Pairing of 38 active neutrons in the orbits below ²⁰⁸Pb: quasi-spin bounds

Above a frozen core, the model keeps six levels (h9/2, f7/2, i13/2, p3/2, f5/2, p1/2) at ε = 0, 1.1, 1.8, 2.5, 2.8, 3.4 MeV, with room for Ω = 5, 4, 7, 2, 3, 1 time-reversed pairs. All 38 neutrons are paired (seniority 0). With p_j pairs in level j, and S₊ = Σ S_j₊ creating a pair in any state,
H = 2.2 p₂ + 3.6 p₃ + 5 p₄ + 5.6 p₅ + 6.8 p₆ − G S₊S₋, G = 0.25 MeV.
Bound the lowest energy E in this sector.

Bounds are rounded outwards (lower ones down, upper ones up), and the terms that go into them to the safe side. Gaps come from the printed numbers, unless stated otherwise.

The levels are quasi-spins 5/2, 2, 7/2, 1, 3/2, 1/2, with S_j₊S_j₋ = p_j(Ω_j − p_j + 1). The Fermi sea p = (5, 4, 7, 2, 1, 0) gives E ≤ 49.6 − 0.25·(5·1 + 4·1 + 7·1 + 2·1 + 1·3) = 44.35. The total quasi-spin is ≤ 11, so its Casimir gives S₊S₋ ≤ 19·4 = 76 and E ≥ 49.6 − 0.25·76 = 30.6. The state φ that attains 76 fills each level to 19/22, and has energy (19/22)·67.6 − 19 ≤ 39.39.

Schur complement. The state φ draws 19 of 22 places without replacement, so its energy variance is (19·3/21)·[300.4/22 − (67.6/22)²] ≤ 11.435. Orthogonal to φ the quasi-spin is ≤ 10, so S₊S₋ ≤ 18·3 and H ≥ 49.6 − 0.25·54 = 36.1. With φ's energy rounded down, the lower root of (39.381 − E)(36.1 − E) = 11.435 gives E ≥ 33.98.

Hole pairs as bosons. The full levels have Σ 2ε_jΩ_j = 67.6, and S₊S₋ = S₋S₊ + 16. Since Ω_j − p_j ≥ S_j₋S_j₊/Ω_j, Cauchy–Schwarz shows that each of the 3 missing pairs takes away at most z, for any z > 6.8 with G Σ Ω_j/(z − 2ε_j) ≤ 1. At z = 9.306 that sum is 0.25·(5/9.306 + 4/7.106 + 7/5.706 + 2/4.306 + 3/3.706 + 1/2.506) < 1, so E ≥ 67.6 − 4 − 3·9.306 ≥ 35.68.

Two-level pieces. Write H as a sum of five pieces, each with one step of the spectrum and a share of G, so that E is at least the sum of their minima. With q pairs above level k, a piece is tridiagonal in q, for two quasi-spins that Perron–Frobenius makes maximal.
k | piece | quasi-spins | q | lowest ≥
1 | 2.2 q − 0.0325 S₊S₋ | 5/2, 17/2 | 14 to 17 | 28.722
2 | 1.4 q − 0.0525 S₊S₋ | 9/2, 13/2 | 10 to 13 | 10.915
3 | 1.4 q − 0.085 S₊S₋ | 8, 3 | 3 to 6 | 0.102
4 | 0.6 q − 0.035 S₊S₋ | 9, 2 | 1 to 4 | −0.858
5 | 1.2 q − 0.045 S₊S₋ | 21/2, 1/2 | 0 to 1 | −2.741
Piece 1 has diagonal (28.8175, 31.2775, 33.8675, 36.5875) and off-diagonal −0.0325·(15, 16, √153). Shifted by −28.722, its pivots are 0.0955, 0.0670, 1.11, 7.7 > 0.
Piece 2 has diagonal (11.4275, 12.8275, 14.4375, 16.2575) and off-diagonal −0.0525·(√297, √384, √273). Shifted by −10.915, its pivots are 0.513, 0.315, 0.165, 0.78 > 0.
Piece 5 has diagonal (−2.565, −2.085) and off-diagonal −0.045·(√57). Shifted by 2.741, its pivots are 0.176, 0.00018 > 0.
Summing all five, E ≥ 36.14.

Barta. No off-diagonal element of H is positive, so E is at least the least local energy Hψ/ψ of any ψ > 0. With the amplitude Π x_j^p_j on each placement of the 19 pairs, Hψ/ψ = Σ 2ε_j p_j − G[19 + (Σ p_j/x_j)(Σ (Ω_j − p_j) x_j)]. For x = 1, 0.763, 0.613, 0.464, 0.395, 0.279, the five lowest of the 49 fillings p and the highest are
(5, 4, 4, 2, 3, 1): 56.8 − 0.25·(19 + 32.2573·1.839) ≥ 37.219
(5, 4, 7, 0, 3, 0): 50.8 − 0.25·(19 + 29.2567·1.207) ≥ 37.221
(5, 4, 7, 0, 2, 1): 52 − 0.25·(19 + 30.3093·1.323) ≥ 37.225
(5, 4, 6, 0, 3, 1): 54 − 0.25·(19 + 31.2096·1.541) ≥ 37.226
(5, 4, 7, 2, 1, 0): 49.6 − 0.25·(19 + 28.5038·1.069) ≥ 37.232
(3, 4, 7, 2, 3, 0): 60.8 − 0.25·(19 + 31.567·2.279) ≥ 38.064
So E ≥ 37.219.

The projected BCS state (S₁₊ + 0.75 S₂₊ + 0.59 S₃₊ + 0.44 S₄₊ + 0.38 S₅₊ + 0.28 S₆₊)¹⁹|0⟩/19! has a squared norm of about 3.18×10⁻⁵, the t¹⁹ coefficient of (1 + t)⁵ (1 + 0.5625 t)⁴ (1 + 0.3481 t)⁷ (1 + 0.1936 t)² (1 + 0.1444 t)³ (1 + 0.0784 t). It has ⟨p⟩ ≈ 4.78, 3.69, 6.15, 1.59, 2.21, 0.589 and, from unrounded values, Σ 2ε_j⟨p_j⟩ ≤ 54.57921 and ⟨S₊S₋⟩ ≥ 68.63024, so E ≤ 54.57921 − 0.25·68.63024 ≤ 37.4217. Barta's least and greatest local energies Hψ/ψ for a converged ψ > 0 (49 components, 10 ms) give 37.4202 ≤ E ≤ 37.4203, with ⟨p⟩ ≈ 4.77, 3.69, 6.15, 1.59, 2.22, 0.583. That upper bound is a gain of 6.9297 MeV on the sea, of which this projected state misses 0.020%.

The column G = 0.25 gives the gap from each lower bound above to 37.4203, as a share of that gain. The other two use their own gains, and retuned, unrounded bounds.
method | G = 0.0625 | G = 0.25 | G = 1 | time
Casimir | 1044% | 98% | 18% | <1 ms
Schur | 1023% | 50% | 0.65% | <1 ms
bosons | 173% | 25% | 11% | 0.1 s
two-level pieces | 183% | 18% | 0.87% | 80 ms
Barta | 59% | 2.9% | 0.11% | 30 ms